Dicke model of 2 qubits with a diamagnetic term

N = 2 qubits with Pauli matrices X, Y, Z couple to an untruncated mode through q = a + a† and y = ΣXᵢ/√N. In units of a's quantum,
H = a†a + 0.125ΣZᵢ + 0.25q² + 0.4qy.
Enclose the ground energy E over all spin sectors, and ⟨q²⟩.

Bounds are rounded outwards (lower ones down, upper ones up), and product states' energies are rounded up. Gaps come from the printed numbers.

With |A|² = A†A, a†a = |a − a†|²/4 + q²/4 − 1/2, so the commuting coordinates x = (q, y) have the potential xᵀKx/4, with K = [2, 0.8; 0.8, 0]. The qubits' splitting is Δ = 0.25. If their total spin were an oscillator (Holstein–Primakoff), the squared frequencies would be the eigenvalues of diag(1, 0.25)(K + diag(0, 0.25)), so z² − 2.0625z − 0.035 = 0 and z ≈ −0.0168, 2.08. A negative root means that ⟨X⟩ = 0 is unstable at large N, so there is no estimate. A product state with ⟨X⟩ = 0.624, and each mode in its best Gaussian state, gives E ≤ −0.0505. Ritz's method on 243 permutation-symmetric states about ⟨X⟩ = 0 gives E ≤ −0.1237, a gain of C ≈ 0.0732.

From below, subtract |A|²/4 for one operator A on each mode and each qubit, as if the ground state were a Gaussian in x.
For a: A = (a − a†) + 1.397q + 0.51y. Its commutator leaves (1.397 − 1)/2 = 0.1985.
For a qubit: A = −icY + 0.65(X − y/√2) + (0.219q + 0.402y)/√2. Its own X has the weight 0.65 + (0.402 − 0.65)/2 = 0.526, so c = 0.25/0.526 ≈ 0.475285 makes the commutator supply 0.125Z. In the sum over the group, Σ(X − y/√N)² = N − y² and its cross terms cancel, so the group costs 2(c² + 0.65²)/4 ≤ 0.3242.
Let W's rows be the linear forms in x that end each A. What is left of K is
K + diag(0, 0.65²) − WᵀW = [0.00043, −0.000508; −0.000508, 0.000796].
That is positive semidefinite, with the nonzero pivots 4.3e-4, 2.0e-4, so E ≥ 0.1985 − 0.3242 = −0.1257.

With more digits, and with parts of W left out:
restriction | lower bound | gap/C | time
no x in the mode's A (adiabatic) | −0.758 | 8.7 | 10 ms
W diagonal | −0.457 | 4.6 | 10 ms
no q in the qubits' A | −0.136 | 0.17 | 10 ms
no y in the mode's A | −0.369 | 3.4 | 10 ms
no restriction | −0.1253 | 0.022 | 10 ms

Re-optimized squares give H + 0.05q² ≥ −0.0824 and H − 0.05q² ≥ −0.1721. Subtracting E ≤ −0.1237 and dividing shows 0.826 ≤ ⟨q²⟩ ≤ 0.968 in the ground state, where a's vacuum has 1.

With one thing changed, and C taken afresh in each row:
change | product state's ⟨X⟩ | its energy | oscillator estimate | E | gap/C
mode–qubit couplings × 0.25 | 0 | −0.0428932 | −0.0472420 | [−0.0471932, −0.0471911] | 4.9e-4
× 0.5 | 0 | −0.042893 | −0.061736 | [−0.060724, −0.060680] | 0.0025
× 0.75 | 0 | −0.04289 | −0.09451 | [−0.08552, −0.08518] | 0.0080
× 1.5 | 0.938 | −0.1962 | unstable | [−0.2678, −0.2591] | 0.14
× 2 | 0.981 | −0.457 | unstable | [−0.510, −0.491] | 0.56
each N × 4 | 0.624 | −0.8235 | unstable | [−0.9122, −0.9052] | 0.086
each N × 20 | 0.624 | −4.946 | unstable | [−5.038, −5.003] | 0.61